Bounds on the lowest ²B₂ and ⁴B₂ levels of He₂H₃⁴⁺ (fan of three triangles, R = 1.5 bohr)

Three electrons move in the continuum around fixed nuclei: H(2), He(1), He(2) and H(3) follow each other at steps of 60° on a circle of radius R about H(1), where R = 1.5. In atomic units Ĥ = h₁ + h₂ + h₃ + 1/r₁₂ + 1/r₁₃ + 1/r₂₃, with h = −∇²/2 − 1/r_H(1) − 1/r_H(2) − 2/r_He(1) − 2/r_He(2) − 1/r_H(3). Energies omit the nuclear repulsion, 2·1/1.5 + 4·2/1.5 + 4/1.5 + 2·2/2.598 + 1/3 ≈ 11.206. The point group is C2v, with H(1) at (0, 0, −0.74), H(2) at (0, 1.50, −0.74) and He(1) at (0, 0.75, 0.56) and the others placed by symmetry. In each of the sectors ²B₂ (transforming like y) and ⁴B₂, the levels are E₀ ≤ E₁ ≤ …, with each multiplet counted once. Enclose E₀.

Bounds are rounded outwards (lower ones and ρ down, upper ones up). Percentage gaps come from the printed numbers.

The simplest bound unites the centres. With the hydrogen-like g_A = −∇²/2 − 7/r_A, h = (1/7)g_H(1) + (1/7)g_H(2) + (2/7)g_He(1) + (2/7)g_He(2) + (1/7)g_H(3), so dropping the repulsion and filling each g's shells gives at least −55.125 for doublets (1s² 2s) and −36.75 for quartets (1s 2s 2p). The states of h below −1.16 are counted by the eigenvalues above 1 of its Birman–Schwinger kernel. Expanding that in 1925 Sturmians, with a bound on the rest, shows that eigenvalue number 29 is at most 0.977, so there are only 28: 12×a₁ + 7×b₂ + 6×b₁ + 3×a₂. Gaussian orbitals |i⟩ approximate those, and 4×a₁ + a₂ + b₂ + b₁ more allow for correlation. Bounds on their residuals prove h ≥ Σ eᵢ|i⟩⟨i| − 1.16(1 − P), where P projects on all 35. These are the main ones used below, with their radius about the centre of charge, their mean inverse distance from each kind of centre (which shows where they sit) and their e:

orbital | √⟨r²⟩ | ⟨1/r_H(1)⟩ | ⟨1/r_H(2)⟩ | ⟨1/r_He(1)⟩ | e
1a₁ | 1.04 | 0.83 | 0.56 | 1.33 | −5.472
1b₂ | 1.24 | 0.68 | 0.59 | 1.39 | −4.573
2a₁ | 1.34 | 1.27 | 0.67 | 0.78 | −3.812
1b₁ | 1.54 | 0.68 | 0.50 | 0.71 | −3.086
2b₂ | 1.8 | 0.68 | 0.87 | 0.69 | −3.010
3a₁ | 1.9 | 0.75 | 0.74 | 0.65 | −2.887
4a₁ | 2.0 | 0.56 | 0.43 | 0.65 | −2.476
1a₂ | 2.1 | 0.52 | 0.50 | 0.58 | −2.267
3b₂ | 2.5 | 0.46 | 0.43 | 0.57 | −2.118

Without repulsion a configuration has its bare energy, the sum of its e. Bazley's projection restores part of the repulsion: by Cauchy–Schwarz, 1/r₁₂ is at least the operator that is (Q r₁₂ Q)⁻¹ on a set Q of orbital pairs and 0 elsewhere. One use of it is to split Ĥ into pairs, as half the sum of hᵢ + hⱼ + 2/rᵢⱼ. Each term is then above −8.826 (³B₂) as a triplet and −9.257 (¹A₁) as a singlet. That gives (3/4)(−8.826 − 9.257) ≥ −13.563 for doublets, which have on average 3/2 pairs of each kind, and (3/2)(−8.826) ≥ −13.239 for quartets, whose three pairs are all triplets. With the three projected repulsions kept together, a state with an electron outside P is only known to lie above the other two electrons' bound plus that electron's −1.16. That is a ceiling on the bounds, at −10.044 − 1.16 = −11.204 for doublets and −9.423 − 1.16 = −10.583 for quartets. With all pairs in Q, the sectors with the lowest bounds are:

sector | lowest configuration | bare | configurations | E₀ ≥
²B₂ | (1a₁)² 1b₂ | −5.472 − 5.472 − 4.573 = −15.517 | 3632 | −13.162
²A₁ | (1a₁)² 2a₁ | −5.472 − 5.472 − 3.812 = −14.756 | 3872 | −12.613
²B₁ | (1a₁)² 1b₁ | −5.472 − 5.472 − 3.086 = −14.030 | 3488 | −11.934
²A₂ | (1a₁)² 1a₂ | −5.472 − 5.472 − 2.267 = −13.211 | 3288 | −11.366
⁴B₂ | 1a₁ 1b₂ 2a₁ | −5.472 − 4.573 − 3.812 = −13.857 | 1680 | −12.056
⁴A₁ | 1a₁ 1b₂ 2b₂ | −5.472 − 4.573 − 3.010 = −13.055 | 1664 | −11.419
⁴A₂ | 1a₁ 1b₂ 1b₁ | −5.472 − 4.573 − 3.086 = −13.131 | 1576 | −11.354
⁴B₁ | 1a₁ 2a₁ 1b₁ | −5.472 − 3.812 − 3.086 = −12.370 | 1625 | −10.742

The next bare energies in ²B₂ are (1a₁)² 2b₂ at −13.954, 1a₁ 1b₂ 2a₁ at −13.857 and (1a₁)² 3b₂ at −13.062. The next bare energies in ⁴B₂ are 1a₁ 1b₂ 3a₁ at −12.932, 1a₁ 1b₂ 4a₁ at −12.521 and 1a₁ 2a₁ 2b₂ at −12.294. With Q limited to pairs of the lowest orbitals (47 s in all), the ceiling and the first two levels' bounds are:

orbitals | ²B₂ ceiling | E₀ ≥ | E₁ ≥ | ⁴B₂ ceiling | E₀ ≥ | E₁ ≥
2 | −11.279 | −13.330 | −13.282 | −10.629 | −13.282 | −12.357
3 | −11.267 | −13.320 | −13.118 | −10.629 | −12.357 | −12.171
4 | −11.264 | −13.316 | −13.115 | −10.629 | −12.357 | −12.171
6 | −11.248 | −13.272 | −12.207 | −10.609 | −12.137 | −11.926
9 | −11.240 | −13.255 | −12.199 | −10.608 | −12.120 | −11.425
13 | −11.234 | −13.232 | −12.090 | −10.600 | −12.097 | −11.318
28 | −11.225 | −13.211 | −12.068 | −10.595 | −12.082 | −11.292
31 | −11.212 | −13.186 | −12.051 | −10.587 | −12.067 | −11.272
35 | −11.204 | −13.162 | −12.040 | −10.583 | −12.056 | −11.257

For a normalized ψ of K symmetrized correlated Gaussians, λ = ⟨Ĥ⟩ is an upper bound and r = (Ĥ − λ)ψ is the residual. If λ < ρ ≤ E₁, then (Ĥ − E₀)(Ĥ − ρ) ≥ 0, which gives Temple's E₀ ≥ λ − ‖r‖²/(ρ − λ). Even with half its kinetic energy, h is certified to stay above −8. So with T the electrons' kinetic energy and any s > 0, Ĥ + c ≥ (T + s)/2 for c = 24 + s/2. Dividing the product by Ĥ + c discounts the residual's short wavelengths, and gives the weighted bound E₀ ≥ λ − μ(ρ + c)/(ρ − λ) for a certified μ ≥ 2⟨r|(T + s)⁻¹|r⟩. Both norms are rounded up far enough to cover the rounding of λ.

²B₂ has ρ = −12.04, s = 5 and c = 26.5:

K | λ | ‖r‖² | μ | Temple's bound | weighted bound | seconds
2 | −12.768 | 11.5 | 0.357 | −28.6 | −19.859 | 0.3
4 | −12.898 | 8.65 | 0.195 | −23.0 | −16.185 | 0.6
8 | −12.962 | 7.84 | 0.132 | −21.47 | −15.033 | 1.2
16 | −13.013 | 4.65 | 0.0562 | −17.80 | −13.849 | 3.2
32 | −13.037 | 3.51 | 0.0238 | −16.56 | −13.383 | 11
64 | −13.046 | 1.82 | 0.00874 | −14.86 | −13.172 | 33
128 | −13.0498 | 1.31 | 0.00264 | −14.35 | −13.0877 | 120

In the last row ρ − λ = 1.0098, so the weighted bound subtracts 0.00264·14.46/1.0098 ≤ 0.0379.

⁴B₂ has ρ = −11.257, s = 5 and c = 26.5:

K | λ | ‖r‖² | μ | Temple's bound | weighted bound | seconds
2 | −11.736 | 11.0 | 0.326 | −34.8 | −22.111 | 0.2
4 | −11.838 | 7.48 | 0.169 | −24.8 | −16.272 | 0.5
8 | −11.928 | 7.05 | 0.120 | −22.5 | −14.655 | 1.2
16 | −11.977 | 5.26 | 0.0543 | −19.29 | −13.127 | 3.3
32 | −11.999 | 3.33 | 0.0216 | −16.49 | −12.443 | 9.0
64 | −12.007 | 1.94 | 0.00716 | −14.60 | −12.153 | 31
128 | −12.0100 | 0.982 | 0.00191 | −13.32 | −12.0487 | 120

In the last row ρ − λ = 0.7530, so the weighted bound subtracts 0.00191·15.243/0.7530 ≤ 0.0387.

Here are the lower bounds together. In brackets is each one's gap to the best upper bound, relative to the ionization energy (the ion's ground energy, from a separate trial function, less this level's upper bound: −9.997 + 13.049 = 3.052 for ²B₂) and the mean electron repulsion (1.751 for ⁴B₂).

method | ²B₂ | ⁴B₂
united centres | −55.125 (1379%) | −36.75 (1413%)
bare | −15.517 (81%) | −13.857 (105%)
pairs | −13.563 (17%) | −13.239 (70%)
Bazley, 35 orbitals | −13.162 (3.7%) | −12.056 (2.6%)
Temple | −14.35 (43%) | −13.32 (75%)
weighted | −13.0877 (1.2%) | −12.0487 (2.2%)
E₀ ∈ | [−13.0877, −13.0498] | [−12.0487, −12.0100]

⁴B₂ − ²B₂ is in [1.0011, 1.0777], and the first row whose bound on ⁴B₂ proves that order is "Bazley, 35 orbitals". Adding at least 11.206 for the centres puts ²B₂ above −1.882, at least 2.965 above separated ground-state He + He⁺ + H⁺ + H⁺ + H⁺ (at most −(2 − 5/16)² − 2 ≤ −4.847, by a screened 1s² trial function). Adding at least 11.206 for the centres puts ⁴B₂ above −0.843, at least 3.657 above separated ground-state He⁺ + He⁺ + H + H⁺ + H⁺ (−2 − 2 − 1/2 = −4.5). The lowest doublet is ²B₂, as the same methods give ²A₁ ≥ −12.613, ²B₁ ≥ −11.934 and ²A₂ ≥ −11.366. The lowest quartet is ⁴B₂, as the same methods give ⁴A₁ ≥ −11.419, ⁴A₂ ≥ −11.354 and ⁴B₁ ≥ −10.742. The last trial functions have these means, which are not bounds (Σ runs over the electrons or their pairs, and equivalent centres are averaged):

state | kinetic energy | r₁₂ | Σ1/rᵢⱼ | Σ1/r_H(1) | Σ1/r_H(2) | Σ1/r_He(1)
²B₂ | 5.325 | 1.67 | 2.249 | 2.373 | 1.770 | 3.678
⁴B₂ | 5.907 | 1.94 | 1.751 | 2.625 | 1.830 | 3.345